Handy–Bessis bounds for the well exp(3x) + 0.1 exp(−2x)

A particle on the whole line has H = p² + V, with V = exp(3x) + 0.1 exp(−2x) and ħ = 2m = 1. Bound the lowest level, E₀.

Bounds are rounded outwards (lower ones down, upper ones up). Widths and widening factors come from the printed numbers.

In z = eˣ the potential is z³ + 0.1z⁻², and a prime is d/dx = z d/dz. The lowest state has no node, so μₜ = ∫zᵗψ dx are the moments of a positive measure. For a test function h, (H − E)h = R with
  R = −h″ + (z³ + 0.1z⁻² − E)h.
At E = E₀, ∫Rψ dx = 0. Taking h = zᵗ for any integer t gives
  μₜ₊₃ − [t² + E]μₜ + 0.1μₜ₋₂ = 0
With μ₀ = 1, in terms of E, μ₁, μ₋₁, μ₂ and μ₋₂,
  μ₃ = E − 0.1μ₋₂
  μ₋₃ = 10μ₋₁ + 10Eμ₋₁ − 10μ₂
  μ₄ = μ₁ + Eμ₁ − 0.1μ₋₁
  μ₋₄ = −10μ₁ + 40μ₋₂ + 10Eμ₋₂

Their Hankel matrix must be positive, also when weighted by z. Where that fails, some h has R > 0, which the integral above forbids at E₀. At E = 1,
  h = 10000z² − 44000z + 80000 − 13000z⁻¹ + 1000z⁻² + z⁻³
  h″ = 40000z² − 44000z − 13000z⁻¹ + 4000z⁻² + 9z⁻³
  R = 10000z⁵ − 44000z⁴ + 80000z³ − 63000z² + 89000z − 78999 + 21600z⁻¹ + 3000z⁻² − 1310z⁻³ + 100z⁻⁴ + 0.1z⁻⁵
R is positive for z > 0, with minimum 3000 at z ≈ 0.572. As h > 0 too, the local energy E + R/h exceeds E, and E₀ > 1 (Barta).
At E = 3.3,
  h = 1000000z³ − 8000000z² + 24000000z − 27000000 + 6200000z⁻¹ − 500000z⁻² + 15000z⁻³ + z⁻⁴
  h″ = 9000000z³ − 32000000z² + 24000000z + 6200000z⁻¹ − 2000000z⁻² + 135000z⁻³ + 16z⁻⁴
  R = 1000000z⁶ − 8000000z⁵ + 24000000z⁴ − 39300000z³ + 64600000z² − 103600000z + 88315000 − 24259999z⁻¹ + 950000z⁻² + 435500z⁻³ − 50019.3z⁻⁴ + 1500z⁻⁵ + 0.1z⁻⁶
R is positive for z > 0, with minimum 75000 at z ≈ 0.214. Here h changes sign at z ≈ 0.150 and 2.01. Kept only where h < 0, so that hR < 0, the test function is a trial state of energy below E, so E₀ < 3.3.
The table has the best bounds found as more moments are used, each with an exactly checked h. Diagonalization guides the search for E. The interval's width is relative to the first excitation energy, E₁ − E₀ ≈ 3.46.

moments | matrix size | E₀ | width | seconds
z⁻³ to z³ | 4 | ≥ 0.4 | — | 0.03
z⁻⁴ to z⁴ | 5 | ≥ 0.7 | — | 0.04
z⁻⁵ to z⁵ | 6 | ≥ 1.4 | — | 0.02
z⁻⁶ to z⁶ | 7 | [1.62, 3.0] | 0.40 | 0.04
z⁻⁷ to z⁷ | 8 | [1.82, 2.26] | 0.13 | 0.05
z⁻⁸ to z⁸ | 9 | [1.94, 2.16] | 0.064 | 0.06
z⁻¹⁰ to z¹⁰ | 11 | [1.993, 2.039] | 0.013 | 0.09
z⁻¹² to z¹² | 13 | [2.0038, 2.014] | 0.0029 | 0.1
z⁻¹⁴ to z¹⁴ | 15 | [2.0059, 2.0082] | 6.6×10⁻⁴ | 0.2
z⁻¹⁶ to z¹⁶ | 17 | [2.00652, 2.00715] | 1.8×10⁻⁴ | 0.3

With moments from z⁻⁸ to z⁸: leaving out the matrix weighted by z widens the interval to [1.56, 19.7], by a factor of 82.